Enclosing the natural occupation numbers of peroxynitrous acid

Peroxynitrous acid, HNO₃, has the SMILES OON=O, whose order numbers its heavy atoms. The conformer taken has these (x, y, z) in Å: O1 (−0.18, −0.06, 1.33), O2 (−0.10, 0.59, 0.06), N3 (−0.23, −0.46, −0.95), O4 (−0.25, 0.04, −2.01), H on O1 (0.77, −0.11, 1.57). Ĥ is the Coulomb Hamiltonian of 22 electrons (10 more are frozen) in 13 orbitals: 6a² 7a² 8a² 9a² 10a² 11a² 12a² 13a² 14a² 15a² 16a² of Hartree–Fock (RHF) in cc-pVDZ, and the lowest 2 of the 5 virtual combinations closest to the STO-3G space. Its rounded integrals define a finite-basis problem, not the continuum one. Energies are in mEh, with totals counted from E(RHF) = −279.413 Eh. The Fock levels are 6a −1503 (40% on O1), 7a −1247 (40% on O1), 8a −948 (39% on O4), 9a −774 (29% on O4), 10a −751 (28% on O4), 11a −728, 12a −664 (39% on O4), 13a −611 (42% on O1), 14a −558 (70% on O1), 15a −512 (62% on O2), 16a −456 (35% on O4), 17a 132 (57% on N3) and 18a 308 (40% on O2). Percentages are uncertified weights of orbitals on atoms and, below, of vectors in excitations i → a of the RHF determinant (only the largest are listed).

ψ is the lowest of 2366 ¹A states (in C₁), and n₁ ≥ … ≥ n₁₃ are the eigenvalues of its spin-summed one-electron density matrix. Given sharp floors L under its energy and β under the next level, bound them from the energies E and occupations of trial states φ: Ritz vectors in the Hartree–Fock determinant's Krylov spaces. Bounds are rounded outwards. Widths are taken from the printed bounds; other table entries, intermediate steps and diagnostics use unrounded values.

As an exception, sums of occupations come from their rounded bounds. The margin (±) from Weyl's inequality is rounded up.

The second ¹A level (79% 16a → 17a), rounded down, is β = 68. A verified Cholesky factorization of Ĥ − β plus a rank-one term proves that only ψ lies below it (this step needs the whole matrix, and is not timed below). A converged Temple bound gives L ≈ −84.22449. By Eckart, the angle between φ and ψ has sin²θ ≤ (E − L)/(β − L). Half of any orbital's occupation is a probability, sin²α, and no measurement separates two states by more than their angle, so α moves by at most θ. By min–max this holds for each n_k.

Krylov 4 lies 1.1706 above L, so θ ≤ arcsin √(1.1706/152.224) ≈ 0.08781. Its n₁₂ = 0.0926 has α = 0.2168, so ψ's lies between 2 sin²(0.2168 − θ) and 2 sin²(0.2168 + θ), in [0.033, 0.180]. Its n₁₁ = 1.9229 has α = 1.3732, so ψ's lies between 2 sin²(1.3732 − θ) and 2 sin²(1.3732 + θ), in [1.841, 1.976]. Weyl's inequality with the trace distance gives only n₁₂ = 0.0926 ± 0.176, which does not even prove it positive. The last column divides by the uncertified true n₁₂ = 0.100.
φ | dimension | ms to find φ | E − L | θ ≤ | true θ (uncertified) | n₁₁ of φ | of ψ | n₁₂ of φ | of ψ | width/n₁₂
RHF | 1 | <0.1 | 84.2 | 0.839 | 0.28 | 2 | [0.893, 2] | 0 | [0, 1.107] | 11
Krylov 2 | 2 | 7 | 14.9 | 0.319 | 0.12 | 1.9663 | [1.624, 2] | 0.0448 | [0, 0.408] | 4.1
Krylov 4 | 4 | 14 | 1.17 | 0.0879 | 0.045 | 1.9229 | [1.841, 1.976] | 0.0926 | [0.033, 0.180] | 1.5
Krylov 6 | 6 | 21 | 0.208 | 0.0370 | 0.022 | 1.9152 | [1.882, 1.943] | 0.1003 | [0.070, 0.136] | 0.66
Krylov 8 | 8 | 28 | 0.0537 | 0.0188 | 0.011 | 1.9159 | [1.900, 1.931] | 0.1009 | [0.085, 0.118] | 0.33
Krylov 12 | 12 | 42 | 0.00183 | 0.00347 | 0.0018 | 1.9177 | [1.9149, 1.9205] | 0.1004 | [0.0973, 0.1035] | 0.062
Krylov 16 | 16 | 56 | 6.17×10⁻⁵ | 0.000638 | 0.00043 | 1.9177 | [1.9172, 1.9183] | 0.1004 | [0.0998, 0.1010] | 0.012

With Krylov 16's θ ≤ 0.000638, the largest occupations are:
occupation | φ's natural orbital | in φ | α | in ψ
n₁ | 38% 6a | 1.99986 | 1.56257 | [1.999843, 1.999885]
n₂ | 36% 6a | 1.99972 | 1.55897 | [1.999689, 1.999750]
n₃ | 53% 14a | 1.99969 | 1.55839 | [1.999659, 1.999723]
n₄ | 67% 7a | 1.99948 | 1.55471 | [1.999440, 1.999523]
n₅ | 37% 10a | 1.99884 | 1.54669 | [1.99877, 1.99890]
n₆ | 36% 11a | 1.99563 | 1.52405 | [1.99551, 1.99576]
n₇ | 43% 8a | 1.99343 | 1.51344 | [1.99328, 1.99358]
n₈ | 59% 15a | 1.99035 | 1.50126 | [1.99016, 1.99053]
n₉ | 63% 16a | 1.98677 | 1.48936 | [1.98655, 1.98698]
n₁₀ | 45% 13a | 1.96734 | 1.44266 | [1.96701, 1.96767]
n₁₁ | 56% 12a | 1.91771 | 1.36654 | [1.9172, 1.9183]

The weak occupations, from n₁₂ on and including those not shown, add up to [0.1501, 0.1522], while 22 less the others gives [0.1493, 0.1529]. Between 0.02 and 1.98, a common rule for choosing active orbitals, lie n₁₀ to n₁₃, and provably no others. Lowering L by 0.1 would widen n₁₂ to [0.079, 0.124], by 1 to [0.041, 0.183] and by 10 to [0, 0.422].

Varying O2–N3 (moving its two sides rigidly), with new orbitals, Krylov 16 gives:
O2–N3 | E − L | β − L | θ ≤ | n₁₁ of φ | of ψ | n₁₂ of φ | of ψ
1.46 Å | 6.17×10⁻⁵ | 152 | 0.000638 | 1.9177 (12a) | [1.9172, 1.9183] | 0.1004 (17a) | [0.0998, 0.1010]
1.70 Å | 0.00271 | 119 | 0.00479 | 1.8873 (16a) | [1.8828, 1.8917] | 0.1394 (18a) | [0.1345, 0.1443]
2.00 Å | 0.0298 | 70 | 0.0208 | 1.7766 (16a) | [1.749, 1.803] | 0.2559 (18a) | [0.228, 0.285]
2.30 Å | 0.0202 | 40 | 0.0224 | 1.6404 (16a) | [1.605, 1.675] | 0.3921 (17a) | [0.357, 0.429]

So n₁₂ rises at each step from 1.46 Å to 2.30 Å.